Weighted clusters for the spin-1/2 J–Q model on an eight-coordinated trigonal net, J = (0.6, 1), Q = 1

Spins 1/2 sit on an infinite eight-coordinated trigonal net. Its 3D cell has three sites (A1 to A3), and A2(0,−1,1) is A2 shifted by (0,−1,1) cells. Each cell's twelve bonds form two symmetry classes:
class 1, J₁ = 0.6: A1–A2, A1–A2(0,−1,1), A1–A3, A1–A3(1,−1,0), A2–A3, A2–A3(1,0,−1) (making sheets)
class 2, J₂ = 1: A1–A1(1,0,0), A1–A1(0,0,1), A2–A2(1,0,0), A2–A2(0,1,0), A3–A3(0,1,0), A3–A3(0,0,1) (making sheets)
H = Σ J Sᵢ·Sⱼ − Q Σ R counts each bond once, with Q = 1 and ħ = 1. Each cell has a term R on the rings A1–A1(0,0,1)–A2(0,0,1)–A2(0,−1,1), A1–A1(1,0,0)–A3(1,0,0)–A3(1,−1,0) and A2–A2(1,0,0)–A3(1,0,0)–A3(1,0,−1). On a ring 1–2–3–4, R = Π₁₂Π₃₄ + Π₁₄Π₂₃, with the singlet projector Πᵢⱼ = 1/4 − Sᵢ·Sⱼ. Bound the ground-state energy per site, e.

Bounds are rounded outwards (lower ones down, upper ones up). Unless stated otherwise, gaps and percentages come from the printed numbers.

Let c₁, c₂ be the means of ⟨S·S⟩ over each class and r that of ⟨R⟩ over the rings. Then e = 1.2 c₁ + 2c₂ − r. One bond has S·S = −3/4, 1/4 at total spin 0, 1, with levels −0.45, 0.15 in class 1; −0.75, 0.25 in class 2. R lies between 0 and 3/2. Term by term, e ≥ −2 × 0.45 − 2 × 0.75 − 1.5 = −3.9000.

Any state bounds e from above. These repeat a unit along the given cell vectors, perhaps with commuting or disjoint gates on top, so that interval arithmetic can evaluate them on the infinite lattice.
optimized unit | repeated by | e ≤
six unentangled spins | (1,−1,0) (0,1,1) (0,1,−1) | −1.0406
one 16-site and one 8-site cluster | (2,0,0) (0,2,0) (0,0,2) | −1.1526
one 16-site and one 8-site cluster joined by six 4-site gates | (2,0,0) (0,2,0) (0,0,2) | −1.2475

For Anderson's cluster bound, spread one cell's total couplings, 3.6 for c₁, 6 for c₂ and −3 for r, over the matching terms in a cluster, to make an operator W. Averaged over its symmetry copies, ⟨W⟩ = 3e in the ground state, so e ≥ λ/3 for its lowest eigenvalue λ. The weights can be tuned, and other terms added with weights that cancel over equivalent places, since neither changes that average. These are six of 50 clusters tried with tuned weights, each the best trade-off of bound and simplicity in its size range, except IV, picked as a weaker contrast:
I, a class-2 bond with four of its 14 neighbours: A1, A1(1,0,0), A3(1,0,0), A3(1,−1,0), A1(0,0,1), A1(1,0,−1)
II, a class-1 triangle with four of its 18 neighbours and one further site: A1, A2, A3, A1(0,0,−1), A3(0,0,−1), A2(0,0,−1), A2(−1,0,0), A2(0,−1,0)
III, a class-1 triangle with eight of its 18 neighbours: A1, A2, A3, A1(0,0,−1), A3(0,0,−1), A2(−1,0,0), A2(0,−1,0), A1(−1,0,0), A3(0,−1,0), A1(0,1,−1), A3(1,0,−1)
IV, a square with eight of its 22 neighbours: A1, A2, A2(0,−1,0), A1(0,0,−1), A1(−1,0,0), A2(−1,0,0), A1(1,0,−1), A2(1,−1,0), A1(1,0,0), A2(1,0,0), A1(−1,0,−1), A2(−1,−1,0)
V, A1 with its eight neighbours and four further sites: A1, A2, A3, A2(0,−1,1), A3(1,−1,0), A1(1,0,0), A1(−1,0,0), A1(0,0,1), A1(0,0,−1), A2(0,−1,0), A2(0,0,1), A3(1,0,0), A3(0,−1,0)
VI, A1 with its eight neighbours and six further sites: A1, A1(1,0,0), A1(−1,0,0), A1(0,0,1), A1(0,0,−1), A1(1,0,1), A1(−1,0,−1), A2, A3, A2(0,−1,1), A3(1,−1,0), A2(0,−1,0), A2(0,0,1), A3(1,0,0), A3(0,−1,0)

The table has certified lower bounds on e, with the number of free weights in brackets. The gap is from a row's best bound to the best trial state's energy, relative to 1.1225, that state's depth below the infinite-temperature energy −0.125.
cluster | sites | bonds by class | equal weights | tuned weights | added pair terms | added four-site terms | gap | seconds
I | 6 | 2+4 | −2.6882 | −2.5234 (2) | none free | none free | 114% | <0.1
II | 8 | 8+4 | −2.3597 | −1.9714 (5) | −1.9433 (7) | −1.9366 (13) | 61% | 0.2
III | 11 | 12+6 | −2.0186 | −1.8815 (10) | −1.8528 (20) | −1.8403 (178) | 53% | 19
IV | 12 | 6+14 | −2.5881 | −2.3723 (6) | −2.3723 (8) | −2.3717 (57) | 100% | 2
V | 13 | 12+8 | −2.0785 | −1.5166 (4) | −1.4752 (10) | not run | 20% | 1
VI | 15 | 12+12 | −2.0156 | −1.5155 (5) | −1.4726 (14) | not run | 20% | 15
On VI, tuned weights close 65% of the gap from −2.0156 and added pair terms 5.6%. The 11 sites of III beat the 12 of IV by 0.5314.

Number the sites of V from 1 to 13. Each row's terms share its weight evenly.
for | terms | equal weight | mean in a ground state of that W | tuned weight
c₁ | 1–2, 1–3, 1–4, 1–5 | 1.2 | −0.143 | 3.77
c₁ | 2–3, 4–5 | 0.6 | −0.033 | 0.93
c₁ | 6–12, 7–13, 8–11, 9–10 | 1.2 | −0.263 | −1.17
c₁ | 10–13, 11–12 | 0.6 | −0.049 | 0.07
c₂ | 1–6, 1–7, 1–8, 1–9 | 3 | −0.336 | 8.01
c₂ | 2–10, 3–13, 4–11, 5–12 | 3 | −0.668 | −2.01
r | 1–6–12–5, 1–8–11–4, 7–1–3–13, 9–1–2–10 | −3 | 0.895 | −3
Equal weights let c₂ be −0.668 on 2–10 but −0.336 on the equivalent 1–6. Tuning gives these two terms the weights −0.50 and 2.0, and both means become −0.348 in a mixture of the tuned W's lowest states. For total Sᶻ = 1/2, 3/2, 5/2, 7/2, 9/2, W's lowest levels are −4.5511, −4.5511, −4.5496, −4.5418, −4.4399, and no other sector goes below the least of them. With these rounded weights, interval Cholesky factorization proves W ≥ −4.5511, so e ≥ −1.5171. The table's −1.5166 comes from a separate certificate, with the weights tuned to seven decimals.

That optimum still tells apart operators that the lattice makes equivalent. Added terms equalize the sets (a), (b) and (c) in turn, each the best of up to four tried, using five of the six further free weights.
set | added terms | mean just before its turn | weight
(a) | S·S on 1–10, 1–11, 1–12, 1–13 | 0.095 | −1.53
(a) | S·S on 2–9, 3–7, 4–8, 5–6 | 0.163 | 1.56
(a) | S·S on 2–12, 3–11, 4–13, 5–10 | −0.059 | −0.03
(b) | S·S on 2–6, 3–8, 4–7, 5–9 | 0.141 | 0.43
(b) | S·S on 2–7, 3–9, 4–6, 5–8 | 0.158 | 0.24
(b) | S·S on 2–13, 3–10, 4–12, 5–11 | 0.054 | −0.67
(c) | S·S on 2–5, 3–4 | −0.052 | 0.27
(c) | S·S on 6–11, 7–10, 8–12, 9–13 | −0.150 | −0.27
The seven earlier weights are now 4.72, 0.32, −1.46, 0.02, 8.17, −2.17, −3. With this rounding, W ≥ −4.4262, so e ≥ −1.4754, a gain of 0.0417. With unrounded weights, the three steps bring 65%, 24% and 11% of the gain. The table's −1.4752 comes from a separate certificate, with all ten free weights tuned to seven decimals.

The best lower bound is the table's entry for VI with added pair terms, whose certificate isn't printed. So −1.4726 ≤ e ≤ −1.2475, which is 0.2069 to 0.4320 below the unentangled state's −1.0406.
uncertified mean | optimum of cluster VI | best trial state | difference × coefficient in e
c₁ | −0.1477 | −0.1079 | 0.0478
c₂ | −0.3450 | −0.3184 | 0.0532
r | 0.6052 | 0.4812 | 0.1240
The last column adds up to 0.2250, which differs from cluster VI's gap of 0.2251 owing to rounding.

Retuning cluster V, without added terms, at other values of Q gives these bounds, beside its uncertified means:
Q | e ≥ | c₁ | c₂ | r
0.25 | −1.0534 | −0.16 | −0.36 | 0.60
0.5 | −1.2052 | −0.16 | −0.36 | 0.61
0.75 | −1.3600 | −0.16 | −0.35 | 0.62
1.25 | −1.6747 | −0.16 | −0.34 | 0.63
1.5 | −1.8338 | −0.16 | −0.34 | 0.64
2 | −2.1542 | −0.16 | −0.34 | 0.64
Used as a trial state at another Q, the original ground state has energy e + (−r)(Q − 1), which can't be below that row's bound. Since e ≤ −1.2475, Q = 2 gives r ≤ (−2.1542 + 1.2475)/(−1) ≤ 0.907 and Q = 0.25 gives r ≥ (−1.0534 + 1.2475)/0.75 ≥ 0.258.